Delsarte–Yudin bounds for 50 particles on the sphere S² with the attractive–repulsive power law r² − 3r

N = 50 classical particles lie on the unit sphere in ℝ³, and r is the chord between two. The energy E sums r² − 3r over all 1225 pairs, and E₀ is its minimum. Particles may coincide.

Bounds, including those on the energy's second difference in N, are rounded outwards (lower ones down, upper ones up). Gaps and the slack on the trial come from the printed bounds.

Write r² − 3r as f(t), with t = x·y = 1 − r²/2. The zonal polynomials of S² are P₁ = t, P₂ = (3t² − 1)/2, P₃ = (5t³ − 3t)/2, P₄ = (35t⁴ − 30t² + 3)/8, P₅ = (63t⁵ − 70t³ + 15t)/8, … By the addition theorem, each structure factor S_k = 1 + (1/25) Σ_pairs P_k(t) is a sum of squares. For h = Σ c_k P_k,
E = 1250 c₀ − 25 h(1) + Σ_pairs (f − h) + 25 Σ_(k≥1) c_k S_k,
so E₀ ≥ 1250 c₀ − 25 h(1) if h ≤ f and c₁, c₂, … ≥ 0. Numerically f = −2.00 + 0.400 P₁ + 0.571 P₂ + 0.267 P₃ + 0.156 P₄ + 0.103 P₅ + 0.0727 P₆ + 0.0543 P₇ + 0.0421 P₈ + … No coefficient with 1 ≤ k ≤ 20 is below −10⁻⁵.

Linear programs find h, and interval arithmetic proves h ≤ f. The dual optimum (uncertified) gives a particle w partners at each contact point t, and its first negative S_k shows the least degree worth trying next.
degree | t (w) with w ≥ 0.01 | f(t) | lower bound | next S_k ≤ −0.002 (k ≤ 30) | seconds
1 | −0.02 (49) | −2.245 | −2751 | S₂ = −23 | 0.07
2 | −1 (12.2), 0.306 (36.8) | −2, −2.146 | −2584.8 | S₃ = −25 | 0.06
3 | −0.587 (24.4), 0.543 (24.6) | −2.171, −1.954 | −2526.0 | S₄ = −17 | 0.04
4 | −1 (5.4), −0.307 (25), 0.652 (18.6) | −2, −2.236, −1.807 | −2508.2 | S₅ = −18 | 0.06
5 | −0.78 (13.5), −0.026 (21.7), 0.733 (13.8) | −2.1, −2.245, −1.658 | −2499.05 | S₆ = −14 | 0.07
7 | −0.866 (8.4), −0.361 (15.8), 0.298 (15.9), 0.812 (9) | −2.064, −2.228, −2.151, −1.464 | −2493.19 | S₈ = −11 | 0.08
9 | −0.911 (5.6), −0.561 (11.4), −0.047 (13.6), 0.472 (11.7), 0.846 (6.7) | −2.043, −2.179, −2.247, −2.027, −1.357 | −2491.758 | S₁₀ = −7.4 | 0.07
12 | −1 (0.51), …, −0.3 (10.4), 0.135 (11), 0.548 (9.3), 0.857 (5.9) | −2, …, −2.237, −2.216, −1.948, −1.318 | −2491.4938 | S₁₅ = −6.8 | 0.1
30 | −0.953 (2.9), …, 0.179 (6), 0.488 (5.5), 0.606 (4.4), 0.859 (5.7) | −2.023, …, −2.202, −2.012, −1.875, −1.311 | −2491.4723 | – | 0.1

The best of 300 descents has, numerically, the point group D6d, 5 kinds of site (12 + 12 + 12 + 12 + 2) and the Delaunay coordinations 5 (×12), 6 (×38), with t from −1 to 0.880. Its S_k start 0, 3.2×10⁻⁶, 0, 0.00051, 0, 1.5×10⁻⁵, 0.0024, 0.0069. Its verified energy gives −2491.4723 ≤ E₀ ≤ −2491.4232. Random positions average −2450.00, so the correlation energy (the amount that the upper bound saves) is 41.42. Relative to the correlation energy, the gap is 627% at degree 1, 225% at 2, 83% at 3, 41% at 4, 18% at 5, 4.3% at 7, 0.81% at 9, 0.17% at 12 and 0.12% at 30.

A short certificate is exactly
h = −2.00472 + 0.3869 P₁ + 0.5508 P₂ + 0.2403 P₃ + 0.1249 P₄ + 0.0689 P₅ + 0.0376 P₆ + 0.0196 P₇ + 0.0086 P₈ + 0.003 P₉,
with h ≤ f proved on 22 subintervals. It has h(1) = −0.56412 against f(1) = 0, so E₀ ≥ −2491.797. Its slack on the trial is 0.374. From unrounded values, the S_k supply 2.4% of that. The table shares out the rest, assigning the trial's pairs to the nearest local minimum of f − h.
t | P₁, P₂, P₃, P₄, P₅, P₆, P₇, P₈, P₉ | f | h | pairs | share of slack
−0.909 | −0.909, 0.739, −0.514, 0.263, −0.02, −0.187, 0.332, −0.403, 0.396 | −2.04391 | −2.04394 | 187 | 15.0%
−0.548 | −0.548, −0.05, 0.411, −0.357, 0.023, 0.274, −0.299, 0.067, 0.196 | −2.18264 | −2.18269 | 288 | 14.6%
−0.055 | −0.055, −0.495, 0.082, 0.364, −0.102, −0.293, 0.117, 0.244, −0.129 | −2.24775 | −2.24776 | 312 | 15.9%
0.472 | 0.472, −0.166, −0.445, −0.243, 0.149, 0.332, 0.163, −0.146, −0.275 | −2.02686 | −2.02690 | 282 | 28.3%
0.846 | 0.846, 0.574, 0.245, −0.068, −0.299, −0.407, −0.384, −0.252, −0.062 | −1.35693 | −1.35694 | 156 | 23.8%

The same h gives E₀ ≥ −1.00236N² + 0.28206N for every N.
N | lower | upper
48 | −2295.899 | −2295.603
49 | −2392.846 | −2392.500
50 | −2491.797 | −2491.4232
51 | −2592.754 | −2592.335
52 | −2695.715 | −2695.247
With the best bounds for 50, this puts E₀(51) − 2E₀(50) + E₀(49) between −2.76 and −1.89.